The order of levels in a quadratic-plus-sextic potential in two dimensions

(a) A particle in two dimensions has H = −∇² + V with V = r⁶/4 + r²/4 (ħ²/2m = 1). Let E(n, ℓ) be the level with n radial nodes and angular momentum ℓ ≥ 0. Place E(1, 0) among the nodeless levels E(0, ℓ).
(b) As in (a), with V = r⁶/4 + r²/2.

Bounds are rounded outwards (lower ones down, upper ones up). Percentages come from the rounded numbers as printed.

(a) Sector ℓ = 0. Here ∇²ψ = ψ″ + ψ′/r, with weight r. Let ξ = P exp(−∫W dr) have one node. States that vanish at ξ's node form a subspace of codimension one, on which Barta's argument works on each side, so E(1, 0) ≥ inf U with U = Hξ/ξ = V + div W − W² + (2WP′ − ∇²P)/P and div W = W′ + W/r. W is chosen to cancel the pole, and primes mean d/dr. Take P = r² − 2/3 and W = 3r³/10 + 13r/10. Then
  2WP′ − ∇²P = 6r⁴/5 + 26r²/5 − 4 = (6r²/5 + 6)(r² − 2/3)
  V + div W − W² = 4r⁶/25 − 39r⁴/50 − 6r²/25 + 13/5
  U = 4r⁶/25 − 39r⁴/50 + 24r²/25 + 43/5
  U − 43/5 = 4r⁶/25 − 39r⁴/50 + 24r²/25 = (4/25)r²(r² − 39/16)² + 3r²/320 ≥ 0
so E(1, 0) ≥ 43/5 = 8.6.

Take φ = e^(−r²) and the orthogonal χ = (r² − 1/2)φ. Matrix elements are taken as (g, Hh) = ∫(g′h′ + Vgh). Averaging over the normalized φ², ⟨rⁿ⁺²⟩/⟨rⁿ⟩ = (n + 2)/4, so ⟨r²⟩ = 1/2, ⟨r⁴⟩ = 1/2, ⟨r⁶⟩ = 3/4, ⟨r⁸⟩ = 3/2 and ⟨r¹⁰⟩ = 15/4. Then
  (φ, Hφ) = ⟨r⁶/4 + 17r²/4⟩ = 3/16 + 17/8 = 37/16
  (φ, Hχ) = ⟨r⁸/4 − r⁶/8 + 17r⁴/4 − 49r²/8⟩ = 3/8 − 3/32 + 17/8 − 49/16 = −21/32
  (χ, Hχ) = ⟨r¹⁰/4 − r⁸/4 + 69r⁶/16 − 49r⁴/4 + 145r²/16⟩ = 15/16 − 3/8 + 207/64 − 49/8 + 145/32 = 141/64
  ‖χ‖² = ⟨r⁴ − r² + 1/4⟩ = 1/2 − 1/2 + 1/4 = 1/4
The Ritz values solve (E − 37/16)(E − 141/16) = 441/256, so E(0, 0) ≤ 89/16 − √((13/4)² + 441/256) = 89/16 − √3145/16 < 2.06 and E(1, 0) ≤ 89/16 + √((13/4)² + 441/256) = 89/16 + √3145/16 < 9.07.

Sector ℓ = 2, where ψ = r²f(r) times a harmonic and the weight is r⁵. The state f = e^(−ar²/2) has ⟨rⁿ⁺²⟩/⟨rⁿ⟩ = (n + 6)/(2a), and kinetic energy 3a. So ⟨H⟩ = 3a + 15/a³ + 3/(4a), which has a minimum near a = 2.00, and a = 2 gives E(0, 2) ≤ 6 + 15/8 + 3/8 = 33/4 = 8.25.

Sector ℓ = 3, where ψ = r³f(r) times a harmonic and the weight is r⁷. Here H ≥ inf U with U = V + div W − W² and div W = W′ + 7W/r. For W = 2r,
  div W = 16 and W² = 4r²
  U = r⁶/4 − 15r²/4 + 16
  U − 31/3 = r⁶/4 − 15r²/4 + 17/3 = (1/4)r²(r² − 2)² + (r² − 19/8)² + 5/192 ≥ 0
so E(0, 3) ≥ 31/3 > 10.33.

So E(0, 2) < E(1, 0) < E(0, 3), with 8.60 ≤ E(1, 0) ≤ 9.07, a width of 7.0% of its numerical height above E(0, 0). Numerically (uncertified), E(1, 0) ≈ 8.792, E(0, 0) ≈ 2.030, E(0, 2) ≈ 8.051 and E(0, 3) ≈ 11.826.

(b) Sector ℓ = 0. Here ∇²ψ = ψ″ + ψ′/r, with weight r. The harmonic potential V₀ = 9r²/4 has levels eₙ = (3/2)(4n + 2). Since
  V − V₀ + 9/5 = r⁶/4 − 7r²/4 + 9/5 = (r² − 3/2)²(r²/4 + 67/96) + (5/96)(r² − 21/10)² ≥ 0
min–max gives E(1, 0) ≥ 9 − 9/5 = 36/5.

Take φ = e^(−r²) and the orthogonal χ = (r² − 1/2)φ. Averaging over the normalized φ², ⟨rⁿ⁺²⟩/⟨rⁿ⟩ = (n + 2)/4, so ⟨r²⟩ = 1/2, ⟨r⁴⟩ = 1/2, ⟨r⁶⟩ = 3/4, ⟨r⁸⟩ = 3/2 and ⟨r¹⁰⟩ = 15/4. Then
  (φ, Hφ) = ⟨r⁶/4 + 9r²/2⟩ = 3/16 + 9/4 = 39/16
  (φ, Hχ) = ⟨r⁸/4 − r⁶/8 + 9r⁴/2 − 25r²/4⟩ = 3/8 − 3/32 + 9/4 − 25/8 = −19/32
  (χ, Hχ) = ⟨r¹⁰/4 − r⁸/4 + 73r⁶/16 − 25r⁴/2 + 73r²/8⟩ = 15/16 − 3/8 + 219/64 − 25/4 + 73/16 = 147/64
  ‖χ‖² = ⟨r⁴ − r² + 1/4⟩ = 1/2 − 1/2 + 1/4 = 1/4
The Ritz values solve (E − 39/16)(E − 147/16) = 361/256, so E(0, 0) ≤ 93/16 − √((27/8)² + 361/256) = 93/16 − √3277/16 < 2.24 and E(1, 0) ≤ 93/16 + √((27/8)² + 361/256) = 93/16 + √3277/16 < 9.40.

Sector ℓ = 1, where ψ = rf(r) times a harmonic and the weight is r³. The state f = e^(−ar²/2) has ⟨rⁿ⁺²⟩/⟨rⁿ⟩ = (n + 4)/(2a), and kinetic energy 2a. So ⟨H⟩ = 2a + 6/a³ + 1/a, which has a minimum near a = 1.81, and a = 2 gives E(0, 1) ≤ 4 + 3/4 + 1/2 = 21/4 = 5.25.

Sector ℓ = 3, where ψ = r³f(r) times a harmonic and the weight is r⁷. Here H ≥ inf U with U = V + div W − W² and div W = W′ + 7W/r. For W = 2r,
  div W = 16 and W² = 4r²
  U = r⁶/4 − 7r²/2 + 16
  U − 87/8 = r⁶/4 − 7r²/2 + 41/8 = (1/4)r²(r² − 2)² + (r² − 9/4)² + 1/16 ≥ 0
so E(0, 3) ≥ 87/8 > 10.87.

So E(0, 1) < E(1, 0) < E(0, 3), with 7.20 ≤ E(1, 0) ≤ 9.40, a width of 32% of its numerical height above E(0, 0). These bounds don't place E(0, 2). Numerically (uncertified), E(1, 0) ≈ 9.132, E(0, 0) ≈ 2.208, E(0, 1) ≈ 5.056, E(0, 2) ≈ 8.441 and E(0, 3) ≈ 12.295.